Density-matrix bounds for the peroxynitrite ion (OONO⁻) as the N–O2 bond stretches, (6e, 6o)

The model geometry is planar Cs, with these bond lengths in Å: O1–O2 1.35; N–O2 1.33; N–O3 1.21. Angles: O1–O2–N 118°, O3–N–O2 116°. Dihedral: O1–O2–N–O3 0°. From there N–O2 is set to r = 1.1, 1.33, 1.6, 1.9, 2.3, 2.7 and 3.3 Å, the pieces moving rigidly. At each point H is the Coulomb Hamiltonian of 6 electrons in the 6 natural orbitals of a ¹A′ CASSCF/cc-pVDZ solution, with 13 inner orbitals (11 a′, 2 a″) kept full. This finite model is defined by its integrals in double precision, and its lower bounds say nothing about the continuum.

Orbitals at 1.33 Å (Cs labels; main atomic weights):
1 (a′): σ(N–O2); O2 2p 54%, N 2p 21%
2 (a′): σ(O1–O2, N–O2); O2 2p 49%, O1 2p 33%
3 (a″): mixed π; O2 2p 78%, N 2p 11%
4 (a″): π*(N–O); N 2p 43%, O3 2p 18%, non-valence 20%
5 (a′): σ*(O1–O2, N–O2); O1 2p 37%, O2 2p 17%, N 2p 15%
6 (a′): σ*(O1–O2, N–O2); O2 2p 37%, N 2p 25%, O1 2p 16%

E(r) is H's lowest singlet eigenvalue, in millihartree (mEh) from −278.818 hartree. The correlation energy will mean its depth below the restricted Hartree–Fock solution of H that is reached from Φ, the closed-shell determinant of these orbitals with most weight in that state. How do the lower bounds hold up along this path, and do MP2 or coupled cluster fall below them?

Energy bounds are rounded outwards (lower ones down, upper ones up), and MP2, CCSD and CCSD(T) energies towards E. The bounds' gaps, and the percentages that follow, come from the printed numbers.

⟨H⟩ is linear in the one- and two-electron density matrices (the moments), so its minimum under conditions that every state obeys is a lower bound, here certified in interval arithmetic. The minimizing moments are called the optimum. With annihilators a, occupations n = a†a and their total N, ⟨B†B⟩ ≥ 0 for any linear combination B of monomials aa (D), a†a† (Q) or a†a (G). For aaa (T1) or a†aa (T2), the three-electron terms cancel in ⟨B†B + BB†⟩ ≥ 0. The moments are spin-invariant, and obey the sum rules ⟨X(N − 6)⟩ = ⟨XS_z⟩ = 0 for X = 1 or a†a.

Full CI gives the trial state Ψ (¹A′), which is numerically exact, so the gaps below are the lower bounds' own slack.
r | natural occupations | weight of Φ | correlation energy | E ≤
1.1 Å | 1.98 1.97 1.97 0.03 0.03 0.02 | 0.96 | 104 | −67.383
1.33 Å | 1.97 1.96 1.95 0.05 0.04 0.04 | 0.94 | 126 | −127.533
1.6 Å | 1.96 1.92 1.91 0.08 0.08 0.04 | 0.90 | 153 | −98.608
1.9 Å | 1.95 1.94 1.28 0.72 0.06 0.05 | 0.61 | 245 | −74.291
2.3 Å | 1.97 1.95 1.12 0.88 0.05 0.03 | 0.54 | 269 | −62.911
2.7 Å | 1.98 1.96 1.06 0.94 0.05 0.02 | 0.51 | 266 | −53.965
3.3 Å | 1.99 1.96 1.02 0.98 0.04 0.01 | 0.49 | 254 | −45.254

Lower bounds, with each gap as a share of the correlation energy:
r | DQ | DQG | DQG+T1 | DQG+T1+T2
1.1 Å | −498 (414%) | −72.06 (4.5%) | −68.909 (1.5%) | −67.671 (0.28%)
1.33 Å | −706 (459%) | −134.10 (5.2%) | −130.27 (2.2%) | −128.172 (0.51%)
1.6 Å | −815 (468%) | −109.20 (6.9%) | −104.23 (3.7%) | −100.435 (1.2%)
1.9 Å | −674 (245%) | −86.29 (4.9%) | −79.85 (2.3%) | −75.091 (0.33%)
2.3 Å | −518 (169%) | −70.18 (2.7%) | −64.97 (0.77%) | −63.163 (0.094%)
2.7 Å | −371 (119%) | −58.47 (1.7%) | −55.013 (0.39%) | −54.083 (0.044%)
3.3 Å | −286 (95%) | −48.36 (1.2%) | −45.952 (0.27%) | −45.306 (0.020%)
mean seconds | 0.02 | 0.05 | 0.09 | 0.4

Next is the DQG optimum, uncertified. An eigenvalue is the least value of a condition's mean square over B with coefficients of norm 1 (– if above −10⁻⁵).
r | DQG gap | largest difference from Ψ's occupations | T1 eigenvalue | T2 eigenvalue | gap closed by T1
1.1 Å | 4.677 | 0.0034 | −0.0047 | −0.0062 | 67%
1.33 Å | 6.567 | 0.0056 | −0.0071 | −0.0086 | 58%
1.6 Å | 10.592 | 0.014 | −0.0095 | −0.012 | 47%
1.9 Å | 11.999 | 0.044 | −0.015 | −0.025 | 54%
2.3 Å | 7.269 | 0.017 | −0.012 | −0.019 | 72%
2.7 Å | 4.505 | 0.0067 | −0.011 | −0.017 | 77%
3.3 Å | 3.106 | 0.0030 | −0.010 | −0.017 | 78%

At 1.33 Å, Ψ has the leading weights |222000⟩ 0.940, |220200⟩ 0.013, |211101⟩ 0.0081 (digits are occupations of that point's natural orbitals, in order). The DQG optimum violates T2, for example on orbitals 1 [σ(N–O2)], 2 [σ(O1–O2, N–O2)] and 6 [σ*(O1–O2, N–O2)]. Take B₁ = a†₁↓a₆↑a₂↑ and B₂ = a†₂↓a₆↑a₂↑ (braces are anticommutators).
rounded mean of | Ψ | DQG
{B₁†, B₁} = (1−n₁↓)n₂↑n₆↑ + n₁↓(1−n₂↑)(1−n₆↑) = n₁↓ − n₁↓n₂↑ − n₁↓n₆↑ + n₂↑n₆↑ | 0.0066 | 0.0029
{B₂†, B₂} = n₂↑(1−n₂↓)n₆↑ + (1−n₂↑)n₂↓(1−n₆↑) | 0.0034 | 0.0027
{B₁†, B₂} = −[n₂↑n₆↑ − (1−n₂↑)(1−n₆↑)]a†₂↓a₁↓ = (1 − n₂↑ − n₆↑)a†₂↓a₁↓ | −0.0040 | −0.0049
In the last column the cross term's size exceeds the Cauchy–Schwarz limit √(0.0029×0.0027) = 0.0028. For B = B₁ + B₂, ⟨B†B + BB†⟩ = 0.0029 + 0.0027 − 2×0.0049 = −0.0042, against 0.0020 in Ψ. Alone, this 2×2 block gives E ≥ −133.95, closing 2.3% of the gap.

That optimum also violates T1, for example on orbitals 1 [σ(N–O2)], 2 [σ(O1–O2, N–O2)] and 5 [σ*(O1–O2, N–O2)]. Take B₁ = a₅↑a₁↓a₁↑ and B₂ = a₅↑a₂↓a₁↑.
rounded mean of | Ψ | DQG
{B₁†, B₁} = n₁↑n₁↓n₅↑ + (1−n₁↑)(1−n₁↓)(1−n₅↑) = 1 − n₁↑ − n₁↓ − n₅↑ + n₁↑n₁↓ + n₁↑n₅↑ + n₁↓n₅↑ | 0.0065 | 0.0029
{B₂†, B₂} = n₁↑n₂↓n₅↑ + (1−n₁↑)(1−n₂↓)(1−n₅↑) | 0.0035 | 0.0022
{B₁†, B₂} = [n₁↑n₅↑ − (1−n₁↑)(1−n₅↑)]a†₁↓a₂↓ = −(1 − n₁↑ − n₅↑)a†₁↓a₂↓ | −0.0041 | −0.0046
In the last column the cross term's size exceeds the Cauchy–Schwarz limit √(0.0029×0.0022) = 0.0025. For B = B₁ + B₂, ⟨B†B + BB†⟩ = 0.0029 + 0.0022 − 2×0.0046 = −0.0041, against 0.0018 in Ψ. Alone, this 2×2 block gives E ≥ −133.98, closing 1.8% of the gap.

At 1.9 Å, where the DQG gap is largest in mEh, Ψ has the leading weights |222000⟩ 0.608, |220200⟩ 0.336, |202020⟩ 0.0091. The DQG optimum violates T2, for example on orbitals 2 [σ(N–O2)], 3 [π*(O1–O2, N–O3)] and 4 [π*(O–O, N–O)]. Take B₁ = a†₂↓a₄↓a₄↑, B₂ = a†₂↓a₃↓a₃↑ and B₃ = a†₂↓a₄↓a₃↑.
rounded mean of | Ψ | DQG
{B₁†, B₁} = (1−n₂↓)n₄↑n₄↓ + n₂↓(1−n₄↑)(1−n₄↓) = n₂↓ − n₂↓n₄↑ − n₂↓n₄↓ + n₄↑n₄↓ | 0.633 | 0.657
{B₂†, B₂} = (1−n₂↓)n₃↑n₃↓ + n₂↓(1−n₃↑)(1−n₃↓) | 0.362 | 0.334
{B₃†, B₃} = (1−n₂↓)n₃↑n₄↓ + n₂↓(1−n₃↑)(1−n₄↓) | 0.001 | 0.000
{B₁†, B₂} = [(1−n₂↓) + n₂↓]a†₄↑a†₄↓a₃↓a₃↑ = a†₄↑a†₄↓a₃↓a₃↑ | −0.476 | −0.465
{B₁†, B₃} = [(1−n₂↓)n₄↓ − n₂↓(1−n₄↓)]a†₄↑a₃↑ = −(n₂↓ − n₄↓)a†₄↑a₃↑ | −0.003 | −0.003
{B₂†, B₃} = [(1−n₂↓)n₃↑ − n₂↓(1−n₃↑)]a†₃↓a₄↓ = −(n₂↓ − n₃↑)a†₃↓a₄↓ | 0.002 | −0.008
For B = 2B₁ + 3B₂ + 4B₃, the last column gives ⟨B†B + BB†⟩ = 4×0.657 + 9×0.334 + 16×0.000 − 12×0.465 − 16×0.003 − 24×0.008 = −0.186, against 0.094 in Ψ. Alone, this 3×3 block gives E ≥ −85.75, closing 4.5% of the gap.

That optimum also violates T1, for example on orbitals 3 [π*(O1–O2, N–O3)], 4 [π*(O–O, N–O)] and 5 [in-plane π*(N–O3)]. Take B₁ = a₅↑a₄↓a₄↑, B₂ = a₅↑a₃↓a₃↑ and B₃ = a₅↑a₄↑a₃↓.
rounded mean of | Ψ | DQG
{B₁†, B₁} = n₄↑n₄↓n₅↑ + (1−n₄↑)(1−n₄↓)(1−n₅↑) = 1 − n₄↑ − n₄↓ − n₅↑ + n₄↑n₄↓ + n₄↑n₅↑ + n₄↓n₅↑ | 0.6328 | 0.6567
{B₂†, B₂} = n₃↑n₃↓n₅↑ + (1−n₃↑)(1−n₃↓)(1−n₅↑) | 0.3621 | 0.3355
{B₃†, B₃} = n₃↓n₄↑n₅↑ + (1−n₃↓)(1−n₄↑)(1−n₅↑) | 0.0005 | 0.0006
{B₁†, B₂} = [n₅↑ + (1−n₅↑)]a†₄↑a†₄↓a₃↓a₃↑ = a†₄↑a†₄↓a₃↓a₃↑ | −0.4762 | −0.4651
{B₁†, B₃} = −[n₄↑n₅↑ − (1−n₄↑)(1−n₅↑)]a†₄↓a₃↓ = (1 − n₄↑ − n₅↑)a†₄↓a₃↓ | 0.0028 | 0.0034
{B₂†, B₃} = −[n₃↓n₅↑ − (1−n₃↓)(1−n₅↑)]a†₃↑a₄↑ = (1 − n₃↓ − n₅↑)a†₃↑a₄↑ | −0.0022 | 0.0075
For B = 2B₁ + 3B₂ − 4B₃, the last column gives ⟨B†B + BB†⟩ = 4×0.6567 + 9×0.3355 + 16×0.0006 − 12×0.4651 − 16×0.0034 − 24×0.0075 = −0.1597, against 0.0917 in Ψ. Alone, this 3×3 block gives E ≥ −85.82, closing 3.9% of the gap.

At 3.3 Å, Ψ has the leading weights |222000⟩ 0.495, |220200⟩ 0.477, |202020⟩ 0.0097. The DQG optimum violates T2, for example on orbitals 3 [mixed π], 4 [π*(O–O, N–O)] and 5 [σ*(O1–O2)]. Take B₁ = a†₅↓a₅↑a₃↑ and B₂ = a†₃↓a₄↑a₃↑.
rounded mean of | Ψ | DQG
{B₁†, B₁} = n₃↑n₅↑(1−n₅↓) + (1−n₃↑)(1−n₅↑)n₅↓ = n₅↓ + n₃↑n₅↑ − n₃↑n₅↓ − n₅↑n₅↓ | 0.0023 | 0.0013
{B₂†, B₂} = n₃↑(1−n₃↓)n₄↑ + (1−n₃↑)n₃↓(1−n₄↑) | 0.0002 | 0.0001
{B₁†, B₂} = [n₃↑ + (1−n₃↑)]a†₃↓a†₅↑a₅↓a₄↑ = a†₃↓a†₅↑a₅↓a₄↑ | 0.0000 | 0.0043
In the last column the cross term's size exceeds the Cauchy–Schwarz limit √(0.0013×0.0001) = 0.0004. For B = B₁ − B₂, ⟨B†B + BB†⟩ = 0.0013 + 0.0001 − 2×0.0043 = −0.0072, against 0.0025 in Ψ. Alone, this 2×2 block, the better of two tried, gives E ≥ −48.26, closing 3.2% of the gap.

MP2, CCSD (iterated from the CISD amplitudes) and CCSD(T) are floating-point values for the same H, on the restricted Hartree–Fock solution that Φ relaxes to. A value below a lower bound is marked with the first rung that shows it. Unmarked values lie above E.
r | HOMO–LUMO gap (hartree) | MP2 | CCSD | CCSD(T)
1.1 Å | 1.10 | −56.6 | −66.80 | −66.94
1.33 Å | 0.88 | −117.1 | −125.93 | −126.64
1.6 Å | 0.65 | −79.3 | −93.6 | −97.20
1.9 Å | 0.24 | −11.8 | −69.4 | −90.9 < DQG
2.3 Å | 0.20 | 3.1 | −61.86 | −65.0 < DQG+T1
2.7 Å | 0.17 | 17.8 | −53.40 | −59.1 < DQG
3.3 Å | 0.14 | 20.5 | −44.95 | −51.9 < DQG
CCSD(T) is below this H's exact energy at 1.9 Å, 2.3 Å, 2.7 Å and 3.3 Å, at 1.9 Å by at least −75.091 − (−90.9) = 15.809 mEh (6.5% of the correlation energy).

One point's lower bound and another's upper bound enclose E(3.3 Å) − E(1.33 Å), which the trial energies put at 82.279.
conditions | at least | at most | width over that
DQG | −48.36 − (−127.533) = 79.173 | −45.254 − (−134.10) = 88.846 | 12%
DQG+T1 | −45.952 − (−127.533) = 81.581 | −45.254 − (−130.27) = 85.016 | 4.2%
DQG+T1+T2 | −45.306 − (−127.533) = 82.227 | −45.254 − (−128.172) = 82.918 | 0.84%
DQG proves that 1.33 Å is the lowest of these points in this orbital space, whereas DQ cannot rule out 1.1 Å, 1.6 Å, 1.9 Å, 2.3 Å, 2.7 Å or 3.3 Å.